Where are the electrons of Pa¹²⁺?

The protactinium ion Pa¹²⁺ has 79 electrons and a fixed nucleus, with H = Σᵢ(−½∇ᵢ² − 91/rᵢ) + W (continuum, nonrelativistic, atomic units), where W sums 1/rᵢⱼ over 3081 pairs. Let n count the electrons within R of the nucleus. Bound ⟨n⟩ in an exact ground state, of energy E, for R = 0.022, 0.075, 0.2, 0.57 and 1.4 bohr.

Bounds are rounded outwards (lower ones down, upper ones up). The gap and percentages come from the printed numbers.

The Hartree–Fock determinant [Xe] 4f¹⁴ 5d¹⁰ 6s ²S gives E ≤ −24973. So for any number t, a lower bound L on H + tn gives, in the ground state, t⟨n⟩ ≥ L − E ≥ L + 24973. Smearing the 79 electrons to Gaussians of width s lowers their repulsion, and their difference from a screening charge (charges q shaped like exp(−r²/a²)) has a positive Coulomb energy. Dropping that square gives Onsager's inequality W ≥ Σᵢu(rᵢ) − D, with u(r) = maxₛ[Σq erf(r/√(a² + s²))/r − 1/(√(2π)s)] and D = ΣΣqq′/√(π(a² + a′²)). That leaves independent electrons, whose lowest levels we add up. At t = 0, (q, a) = (3.5, 0.022), (13.8, 0.081), (33.3, 0.24), (28.1, 0.65) gives D ≤ 9092.60 (the unrounded sum of self-energies near 222, 938, 1843, 485 and cross terms near 649, 546, 171, 2047, 668, 1524). At a few radii, with one term for each Gaussian and the smeared electron's self-energy last, adding the terms as rounded:

r | best s | u(r) | screened charge 91 − ru
0.01 | 0.012 | 150 + 189 + 156 + 49 − 33 = 511 | 85.9
0.03 | 0.017 | 102 + 180 + 155 + 49 − 23 = 463 | 77.1
0.1 | 0.036 | 35.0 + 122.7 + 146.5 + 48.3 − 11.1 = 341.4 | 56.9
0.3 | 0.084 | 11.7 + 46.0 + 100.4 + 45.2 − 4.7 = 198.6 | 31.4
1 | 0.31 | 3.50 + 13.80 + 33.29 + 26.71 − 1.29 = 76.01 | 15.0
3 | 1.2 | 1.17 + 4.60 + 11.09 + 9.35 − 0.33 = 25.88 | 13.4

Lower bounds on the filled levels of −½∇² − 91/r + u are 1s² −3645.56, 2s² −642.16, 2p⁶ −623.18, 3s² −168.42, 3p⁶ −158.73, 3d¹⁰ −140.18, 4s² −48.57, 4p⁶ −44.02, 4d¹⁰ −35.41, 4f¹⁴ −23.41, 5s² −16.17, 5p⁶ −14.35, 5d¹⁰ −11.09, 6s −7.41, so E ≥ −16285.39 − 9092.60 ≥ −25378. That gap, 405 or 1.6% of the upper bound's size, gets divided by t, so t can't be small, while a large t distorts the atom.

The term tn is a barrier of radius R for t > 0, which bounds the count from below, and a well for t < 0, which bounds it from above. The screening is refitted each time. The table has the best t tried from a round series, and, if that gives information, a smaller and a larger one.

R | t | L | count
0.022 | 1000 | −23490 | ≥ 1.4
0.022 | 2000 | −21837 | ≥ 1.5
0.022 | 5000 | −18718 | ≥ 1.2
0.022 | −700 | −26846 | ≤ 2.7
0.022 | −1500 | −28695 | ≤ 2.5
0.022 | −3000 | −32838 | ≤ 2.7
0.075 | 150 | −23934 | ≥ 6.9
0.075 | 300 | −22615 | ≥ 7.8
0.075 | 700 | −19850 | ≥ 7.3
0.075 | −150 | −26960 | ≤ 13.3
0.075 | −300 | −28700 | ≤ 12.5
0.075 | −700 | −34261 | ≤ 13.3
0.2 | 70 | −23486 | ≥ 21.2
0.2 | 150 | −21593 | ≥ 22.5
0.2 | 300 | −19192 | ≥ 19.2
0.2 | −50 | −26866 | ≤ 37.9
0.2 | −100 | −28511 | ≤ 35.4
0.2 | −200 | −32309 | ≤ 36.7
0.57 | 20 | −24204 | ≥ 38.4
0.57 | 50 | −22697 | ≥ 45.5
0.57 | 100 | −20906 | ≥ 40.6
0.57 | −20 | −26629 | ≤ 82.8 (no information)
0.57 | −50 | −28691 | ≤ 74.4
0.57 | −100 | −32478 | ≤ 75.1
1.4 | 20 | −23957 | ≥ 50.8
1.4 | 50 | −22225 | ≥ 54.9
1.4 | 100 | −20059 | ≥ 49.1
1.4 | −700 | −80669 | ≤ 79.6 (no information)

For the barrier of height 150 and radius 0.2, (q, a) = (2.7, 0.02), (9.8, 0.067), (37.4, 0.28), (28.7, 0.72) gives D ≤ 7564.13 and, per electron, the lower bounds 1s² −3558.49, 2s² −544.08, 2p⁶ −527.42, 3s² −116.19, 3p⁶ −101.73, 3d¹⁰ −72.03, 4s² −39.28, 4p⁶ −34.32, 4f¹⁴ −25.24, 4d¹⁰ −25.03, 5s² −14.44, 5p⁶ −12.64, 5d¹⁰ −9.56, 5f −7.56, so H + tn ≥ −14028.74 − 7564.13 ≥ −21593. Hence ⟨n⟩ ≥ (−21593 + 24973)/150 ≥ 22.5. Keeping the screening of t = 0 would give only 20.8.

For the well of depth 100 and radius 0.2, (q, a) = (3.4, 0.022), (12.4, 0.078), (35.4, 0.19), (27.4, 0.61) gives D ≤ 10335.66 and, per electron, the lower bounds 1s² −3707.35, 2s² −706.50, 2p⁶ −686.61, 3s² −220.55, 3p⁶ −214.14, 3d¹⁰ −201.45, 4s² −49.40, 4p⁶ −44.52, 4f¹⁴ −37.11, 4d¹⁰ −36.19, 5s² −16.15, 5p⁶ −14.33, 5d¹⁰ −11.34, 5f −8.42, so H + tn ≥ −18175.26 − 10335.66 ≥ −28511. Hence ⟨n⟩ ≤ (−28511 + 24973)/(−100) ≤ 35.4. Keeping the screening of t = 0 would give only 36.7.

Taking the best rows, and that the count lies between 0 and 79:

R | subshells with ⟨r⟩ < R | determinant's count | certified count | enclosed charge 91 − ⟨n⟩
0.022 | 1s | 2.0 | 1.5 to 2.5 | 88.5 to 89.5
0.075 | 1s 2s 2p | 10.0 | 7.8 to 12.5 | 78.5 to 83.2
0.2 | 1s 2s 2p 3s 3p 3d | 28.1 | 22.5 to 35.4 | 55.6 to 68.5
0.57 | 1s 2s 2p 3s 3p 3d 4s 4p 4d 4f | 60.0 | 45.5 to 74.4 | 16.6 to 45.5
1.4 | 1s 2s 2p 3s 3p 3d 4s 4p 4d 4f 5s 5p 5d | 77.8 | 54.9 to 79.0 | 12.0 to 36.1

The intervals span 50%, 47%, 46%, 48% and 31% of the determinant's counts. On average at most 24.1 electrons lie beyond 1.4 bohr.